Ranking four arrangements of HeH₄⁴⁺ at R = 3 bohr

Two electrons (three for doublets and quartets) move in the continuum around fixed charges Z = 2, 1, 1, 1 and 1. In atomic units Ĥ is the sum of h = −∇²/2 − ΣZ/r for each electron and the Coulomb energies among the electrons and among the centres. With R = 3, the shapes are:
(a) He and H(1) are the poles of a trigonal bipyramid with every edge R, and H(2), H(3) and H(4) go round its equator (C3v)
(b) H(1), H(2), H(3) and H(4) go round a square, at a distance R from He at its centre (D4h, in the xy plane, with H(1) at (3.00, 0, 0))
(c) He, H(2), H(3) and H(4) form a regular tetrahedron, at a distance R from H(1) at its centre (C3v)
(d) H(1), H(2), H(3) and H(4) form a regular tetrahedron, at a distance R from He at its centre (Td)
How are their lowest singlets, triplets, doublets and quartets ordered?

Bounds are rounded outwards (lower ones down, upper ones up). Widths come from the printed bounds.

Each shape's own Coulomb energy, and certified bounds on its lowest one-electron levels, are:

shape | centres' energy | lower bounds on the levels of h
(a) | 6·1/3 + 3·2/3 + 2/4.899 ≈ 4.408 | 1a₁ −3.2278, 2a₁ −2.4012, 1e −2.0376
(b) | 4·2/3 + 4·1/4.243 + 2·1/6 ≈ 3.943 | 1a₁g −3.336, 1eu −1.940, 2a₁g −1.898
(c) | 3·1/3 + 2/3 + 3·1/4.899 + 3·2/4.899 ≈ 3.504 | 1a₁ −2.9573, 2a₁ −2.1486, 1e −1.6896
(d) | 4·2/3 + 6·1/4.899 ≈ 3.891 | 1a₁ −3.335, 1t₂ −1.882, 2a₁ −1.862

The electrons' repulsion is positive, so filling those levels gives a lower bound, called bare. Bazley's bound restores part of the repulsion, by the Cauchy–Schwarz inequality 1/r₁₂ ≥ (Q r₁₂ Q)⁻¹ on a set Q of orbital pairs. Correlated Gaussians give the upper bound. If that lies below Bazley's bound ρ on the next level of the same symmetry (or a later one, if several are treated together), their residual, weighted by the inverse kinetic energy, gives a third lower bound (Temple and Lehmann). The lowest singlet has no node and so is totally symmetric, while for other spins the lower bounds are taken over every symmetry and Gaussians are tried in the likeliest. The leading configurations' weights are uncertified. Energies below include the centres' own, unrounded. Each enclosure's width is divided by the difference between the table's highest and lowest upper bounds, and braces group overlapping enclosures.

singlet | lowest found | bare | Bazley | best enclosure | width
(a) | ¹A₁ (1a₁)² 67% | −2.048 | −1.099 | [−1.037657, −1.036994] | 0.10%
(b) | ¹A₁g (1a₁g)² 91% | −2.730 | −1.720 | [−1.6343659, −1.6343543] | 0.0018%
(c) | ¹A₁ (1a₁)² 55% | −2.411 | −1.465 | [−1.38233, −1.38114] | 0.18%
(d) | ¹A₁ (1a₁)² 91% | −2.779 | −1.773 | [−1.683049, −1.682910] | 0.022%

So (d) < (b) < (c) < (a), with (d) the lowest of these by at least 0.0485441. Of 6 comparisons with the upper bounds, the bare bounds settle 0, Bazley's 5 and the best 6. Without the centres' energy the order is (b) < (d) < (a) < (c).

triplet | lowest found | bare | Bazley | best enclosure | width
(a) | ³A₁ 1a₁ 2a₁ 97% | −1.221 | −0.866 | [−0.855346, −0.854972] | 0.090%
(b) | ³Eu 1a₁g 1eu 95% | −1.334 | −0.928 | [−0.9162383, −0.9162017] | 0.0088%
(c) | ³A₁ 1a₁ 2a₁ 97% | −1.603 | −1.281 | [−1.272140, −1.271947] | 0.046%
(d) | ³A₁ 1a₁ 2a₁ 97% | −1.326 | −0.927 | [−0.919746, −0.919413] | 0.080%

So (c) < (d) < (b) < (a), with (c) the lowest of these by at least 0.352201. Of 6 comparisons with the upper bounds, the bare bounds settle 1, Bazley's 5 and the best 6. Without the centres' energy the order is (a) < (b) < (d) < (c).

doublet | lowest found | bare | Bazley | best enclosure | width
(a) | ²A₁ | −4.449 | −2.771 | [−2.771, −2.675] | 59%
(b) | ²Eu | −4.670 | −2.893 | [−2.873, −2.7996] | 45%
(c) | ²A₁ | −4.560 | −2.958 | [−2.8830, −2.8365] | 29%
(d) | ²T₂ | −4.661 | −2.900 | [−2.900, −2.799] | 63%

So {(d), (c), (b)} < (a). Of 6 comparisons with the upper bounds, the bare bounds settle 0, Bazley's 3 and the best 3. Without the centres' energy the order is (a) < {(b), (d)} < (c).

quartet | lowest found | bare | Bazley | best enclosure | width
(a) | ⁴E | −3.259 | −2.211 | [−2.211, −2.1899] | 8.2%
(b) | ⁴Eu | −3.274 | −2.226 | [−2.226, −2.2063] | 7.6%
(c) | ⁴E | −3.292 | −2.433 | [−2.433, −2.4173] | 6.1%
(d) | ⁴T₂ | −3.208 | −2.176 | [−2.176, −2.1585] | 6.8%

So (c) < {(b), (a)} < (d), with (c) the lowest of these by at least 0.1913. Of 6 comparisons with the upper bounds, the bare bounds settle 0, Bazley's 5 and the best 5. Without the centres' energy the order is (a) < (b) < (d) < (c).